A Lovász matrix for seven Pauli strings on three qubits

Each site has a spin ½ with Pauli matrices X, Y, Z, and a string is a product of these. Enclose the lowest eigenvalue E₀ of
  (a) H = 2Z₂ − 3Y₃ − 3Z₁X₂ − X₂X₃ − 2Z₂Z₃ − Y₂Z₃ + 2X₁Z₂X₃
  (b) H = −Z₂ + 2Y₃ − Z₁X₂ + 3X₂X₃ − 3Z₂Z₃ + 2Y₂Z₃ + 2X₁Z₂X₃

Bounds are rounded outwards (lower ones down, upper ones up). Percentages come from the rounded numbers as printed.

(a) These terms anticommute:
  Z₂ with Z₁X₂, X₂X₃, Y₂Z₃
  Y₃ with X₂X₃, Z₂Z₃, Y₂Z₃, X₁Z₂X₃
  Z₁X₂ with Z₂Z₃, Y₂Z₃
  X₂X₃ with X₁Z₂X₃
  Z₂Z₃ with Y₂Z₃, X₁Z₂X₃
On any set of mutually anticommuting strings P, Σ⟨P⟩² ≤ 1, because the operator Σ⟨P⟩P has the mean Σ⟨P⟩² and squares to that same number. These inequalities can be added with weights. The weighted sets
  1 × {Z₁X₂, Z₂Z₃, Y₂Z₃}
  6 × {Z₂, Z₁X₂, Y₂Z₃}
  3 × {Y₃, X₂X₃, X₁Z₂X₃}
  5 × {Y₃, Z₂Z₃, X₁Z₂X₃}
add up to 6⟨Z₂⟩² + 8⟨Y₃⟩² + 7⟨Z₁X₂⟩² + 3⟨X₂X₃⟩² + 6⟨Z₂Z₃⟩² + 7⟨Y₂Z₃⟩² + 8⟨X₁Z₂X₃⟩² ≤ 15. By Cauchy–Schwarz, with each squared coupling divided by its coefficient in that sum,
  ⟨H⟩² ≤ 15·(4/6 + 9/8 + 9/7 + 1/3 + 4/6 + 1/7 + 4/8) = 3965/56,
so E₀ ≥ −8.4145.

The strings Z₁X₂, Z₂, X₂X₃, Y₃, Z₂Z₃ form an odd cycle in which only neighbours anticommute, so such sets need not be optimal. Write H = Σ hₖPₖ, in the order of H's terms. For a real symmetric N ⪰ 0, the operator Σ NₖₗPₖPₗ is a sum of squares, and the entries of anticommuting pairs drop out of it. With Nₖₗ = −4hₖhₗ for commuting pairs, take N =
  [23, 24, −22, −1, 16, −7, −16]
  [24, 35, −36, 8, 10, −12, −23]
  [−22, −36, 39, −12, −6, 13, 24]
  [−1, 8, −12, 11, −8, −4, −6]
  [16, 10, −6, −8, 17, −2, −7]
  [−7, −12, 13, −4, −2, 5, 8]
  [−16, −23, 24, −6, −7, 8, 16]
It is positive semidefinite, since
  xᵀNx = (1/5)(−7x₁ − 12x₂ + 13x₃ − 4x₄ − 2x₅ + 5x₆ + 8x₇)² + (1/80)(−24x₁ − 19x₂ + 16x₃ + 2x₄ − 19x₅ + 16x₇)² + (1/2)(x₁ − x₂ + 2x₃ − 2x₄ + 3x₅)² + (1/22)(11x₁ + 4x₂ − 10x₄ + 12x₅)² + (1/14256)(81x₂ − 54x₄ + x₅)² + (1/9)(3x₄ − 2x₅)² + (16/81)x₅².
All cross terms cancel in 4H² + Σ NₖₗPₖPₗ = 4·32 + 146. So H² ≤ 137/2 and E₀ ≥ −√274/2 ≥ −8.2765.

For an upper bound, take the state (unnormalized, with Z = 1 on ↑):
  (2 − 3i)|↑↑↑⟩ + (3 + i)|↑↑↓⟩ + (3 − 3i)|↑↓↑⟩ + 7|↑↓↓⟩ + (−1 + i)|↓↑↑⟩ − 2|↓↑↓⟩ + (2 − 3i)|↓↓↑⟩ + (5 + i)|↓↓↓⟩ on sites 1, 2 and 3, with ⟨Z₂⟩ = −77/135, ⟨Y₃⟩ = ⟨Z₁X₂⟩ = 34/45, ⟨X₂X₃⟩ = 8/45, ⟨Y₂Z₃⟩ = 26/135, ⟨Z₂Z₃⟩ = 1/3, ⟨X₁Z₂X₃⟩ = −64/135
This gives ⟨H⟩ = 2·(−77/135) − 3·(34/45) − 3·(34/45) − 8/45 − 2·(1/3) − 26/135 + 2·(−64/135) = −1034/135 ≤ −7.6592.

Hence −8.2765 ≤ E₀ ≤ −7.6592, a gap of 8.1% of the trial energy's depth below the spectrum's mean (at 0). Numerically (uncertified) E₀ ≈ −7.7227, so the lower bound has 90% of the slack.

(b) The weighted sets
  2 × {Z₂, X₂X₃}
  3 × {Z₁X₂, Z₂Z₃, Y₂Z₃}
  4 × {Y₃, X₂X₃, X₁Z₂X₃}
  1 × {Y₃, Z₂Z₃, X₁Z₂X₃}
  2 × {Y₃, Z₂Z₃, Y₂Z₃}
add up to 2⟨Z₂⟩² + 7⟨Y₃⟩² + 3⟨Z₁X₂⟩² + 6⟨X₂X₃⟩² + 6⟨Z₂Z₃⟩² + 5⟨Y₂Z₃⟩² + 5⟨X₁Z₂X₃⟩² ≤ 12. By Cauchy–Schwarz,
  ⟨H⟩² ≤ 12·(1/2 + 4/7 + 1/3 + 9/6 + 9/6 + 4/5 + 4/5) = 2522/35,
so E₀ ≥ −8.4887.

With Nₖₗ = −4hₖhₗ for commuting pairs, take N =
  [13, 8, 3, −8, −12, −4, 8]
  [8, 11, 8, 7, 2, −11, 10]
  [3, 8, 8, 12, 8, −11, 8]
  [−8, 7, 12, 40, 36, −24, 12]
  [−12, 2, 8, 36, 35, −18, 6]
  [−4, −11, −11, −24, −18, 22, −16]
  [8, 10, 8, 12, 6, −16, 15]
It is positive semidefinite, since
  xᵀNx = (1/8)(3x₁ + 8x₂ + 8x₃ + 12x₄ + 8x₅ − 11x₆ + 8x₇)² + (1/3)(5x₁ + 3x₂ − 5x₄ − 6x₅ + 2x₇)² + (1/15)(−5x₁ + 14x₄ + 15x₅ − 7x₆ + 2x₇)² + (1/540)(15x₁ + 18x₄ − 29x₆ + 44x₇)² + (1/1323)(30x₁ − 46x₆ + 49x₇)² + (3/23128)(−47x₁ + 59x₆)² + (29/59)x₁².
All cross terms cancel in 4H² + Σ NₖₗPₖPₗ = 4·32 + 144. So H² ≤ 68 and E₀ ≥ −2√17 ≥ −8.2463.

For an upper bound, take the state:
  6|↑↑↑⟩ − |↑↑↓⟩ + (1 − 2i)|↑↓↑⟩ + (−4 − i)|↑↓↓⟩ − 2|↓↑↓⟩ + (1 − 2i)|↓↓↓⟩ on sites 1, 2 and 3, with ⟨Z₂⟩ = 7/34, ⟨Y₃⟩ = −9/34, ⟨Z₁X₂⟩ = 6/17, ⟨X₂X₃⟩ = −25/34, ⟨Y₂Z₃⟩ = ⟨X₁Z₂X₃⟩ = −1/2, ⟨Z₂Z₃⟩ = 12/17
This gives ⟨H⟩ = −7/34 + 2·(−9/34) − 6/17 + 3·(−25/34) − 3·(12/17) + 2·(−1/2) + 2·(−1/2) = −126/17 ≤ −7.4117.

Hence −8.2463 ≤ E₀ ≤ −7.4117, a gap of 11% of the trial energy's depth below the spectrum's mean (at 0). Numerically E₀ ≈ −7.4777, so the lower bound has 92% of the slack.